Casimir bounds for a Heisenberg magnet on the complete bipartite graph of 3 + 3 sites

Site i has spin sᵢ and spin vector Sᵢ (ħ = 1). Enclose the lowest eigenvalue E₀ of
  (a) H = S₁·S₄ + S₁·S₅ + S₁·S₆ + S₂·S₄ + S₂·S₅ + S₂·S₆ + S₃·S₄ + S₃·S₅ + S₃·S₆, with all spins 1
  (b) H = 2S₁·S₄ + 2S₁·S₅ + 2S₁·S₆ + 3S₂·S₄ + 3S₂·S₅ + S₂·S₆ + 2S₃·S₄ + 2S₃·S₅ + 2S₃·S₆, with all spins 1
  (c) H = S₁·S₄ + S₁·S₅ + S₁·S₆ + S₂·S₄ + S₂·S₅ + S₂·S₆ + S₃·S₄ + S₃·S₅ + S₃·S₆, with all spins 1/2
  (d) H = 4S₁·S₄ + 4S₁·S₅ + 3S₁·S₆ + 3S₂·S₄ + 3S₂·S₅ + 3S₂·S₆ + 4S₃·S₄ + 4S₃·S₅ + 3S₃·S₆, with all spins 1/2

Bounds are rounded outwards (lower ones down, upper ones up). Percentages come from the rounded numbers as printed.

(a) Giving each term its own lowest eigenvalue, E₀ ≥ −18. Larger blocks can do better, and the addition of angular momenta solves some of them.

If the spins of two groups of sites add up to p ≥ q, the scalar product of their spin vectors is at least −q(p + 1). Allowing stars (a site with some of its neighbours), write H as the sum of the left sides in
  S₁·(S₄ + S₅ + S₆) ≥ −1·4 = −4
  S₂·(S₄ + S₅ + S₆) ≥ −4
  S₃·(S₄ + S₅ + S₆) ≥ −4
So E₀ ≥ −12.

For an upper bound, take the state with
  S₄ + S₅ + S₆ (spin 3) and S₁ + S₂ + S₃ (spin 3) coupled to spin 0, with scalar product −12
In a group of sites at its largest spin p, Sᵢ acts as sᵢ/p times the group's spin, and an inner bond gives sᵢsⱼ. This gives ⟨H⟩ = −4/3 − 4/3 − 4/3 − 4/3 − 4/3 − 4/3 − 4/3 − 4/3 − 4/3 = −12. The bounds meet, so E₀ = −12.

(b) Term by term, E₀ ≥ −38.

Allowing stars, write H as the sum of the left sides in
  2S₁·(S₄ + S₅ + S₆) ≥ −2·1·4 = −8
  2S₂·(S₄ + S₅) ≥ −2·1·3 = −6
  S₂·(S₄ + S₅ + S₆) ≥ −4
  2S₃·(S₄ + S₅ + S₆) ≥ −8
The shared terms add up: 2 + 1 = 3 for S₂·S₄, S₂·S₅. So E₀ ≥ −26. Allowing bipartite blocks (two groups with every bond between them) gains nothing.

For an upper bound, take the state with
  S₄ + S₅ + S₆ (spin 3) and S₁ + S₂ + S₃ (spin 3) coupled to spin 0, with scalar product −12
This gives ⟨H⟩ = 2·(−4/3) + 2·(−4/3) + 2·(−4/3) + 3·(−4/3) + 3·(−4/3) − 4/3 + 2·(−4/3) + 2·(−4/3) + 2·(−4/3) = −76/3 ≤ −25.3333.

Hence −26 ≤ E₀ ≤ −25.3333, a gap of 2.6% of the trial energy's depth below the spectrum's mean (at 0). Numerically (uncertified) E₀ ≈ −25.5303, so the lower bound has 70% of the slack.

(c) Term by term, E₀ ≥ −27/4.

Allowing stars, write H as the sum of the left sides in
  S₁·(S₄ + S₅ + S₆) ≥ −(1/2)·(5/2) = −5/4
  S₂·(S₄ + S₅ + S₆) ≥ −5/4
  S₃·(S₄ + S₅ + S₆) ≥ −5/4
So E₀ ≥ −15/4 = −3.75.

For an upper bound, take the state with
  S₄ + S₅ + S₆ (spin 3/2) and S₁ + S₂ + S₃ (spin 3/2) coupled to spin 0, with scalar product −15/4
This gives ⟨H⟩ = −5/12 − 5/12 − 5/12 − 5/12 − 5/12 − 5/12 − 5/12 − 5/12 − 5/12 = −15/4 = −3.75. The bounds meet, so E₀ = −15/4 = −3.75.

(d) Term by term, E₀ ≥ −93/4.

Allowing stars, write H as the sum of the left sides in
  S₂·S₆ ≥ −(1/2)·(3/2) = −3/4
  3S₁·(S₄ + S₅ + S₆) ≥ −3·(1/2)·(5/2) = −15/4
  2S₂·(S₄ + S₅ + S₆) ≥ −2·(1/2)·(5/2) = −5/2
  3S₃·(S₄ + S₅ + S₆) ≥ −15/4
  S₄·(S₁ + S₂ + S₃) ≥ −5/4
  S₅·(S₁ + S₂ + S₃) ≥ −5/4
Here 1 + 2 = 3 for S₂·S₆; 3 + 1 = 4 for S₁·S₄, S₁·S₅, S₃·S₄, S₃·S₅; 2 + 1 = 3 for S₂·S₄, S₂·S₅. So E₀ ≥ −53/4 = −13.25. Allowing bipartite blocks gains nothing.

For an upper bound, take the state with
  S₄ + S₅ + S₆ (spin 3/2) and S₁ + S₂ + S₃ (spin 3/2) coupled to spin 0, with scalar product −15/4
This gives ⟨H⟩ = 4·(−5/12) + 4·(−5/12) + 3·(−5/12) + 3·(−5/12) + 3·(−5/12) + 3·(−5/12) + 4·(−5/12) + 4·(−5/12) + 3·(−5/12) = −155/12 ≤ −12.9166.

Hence −13.25 ≤ E₀ ≤ −12.9166, a gap of 2.6% of the trial energy's depth below the spectrum's mean (at 0). Numerically E₀ ≈ −12.9404, so the lower bound has 93% of the slack.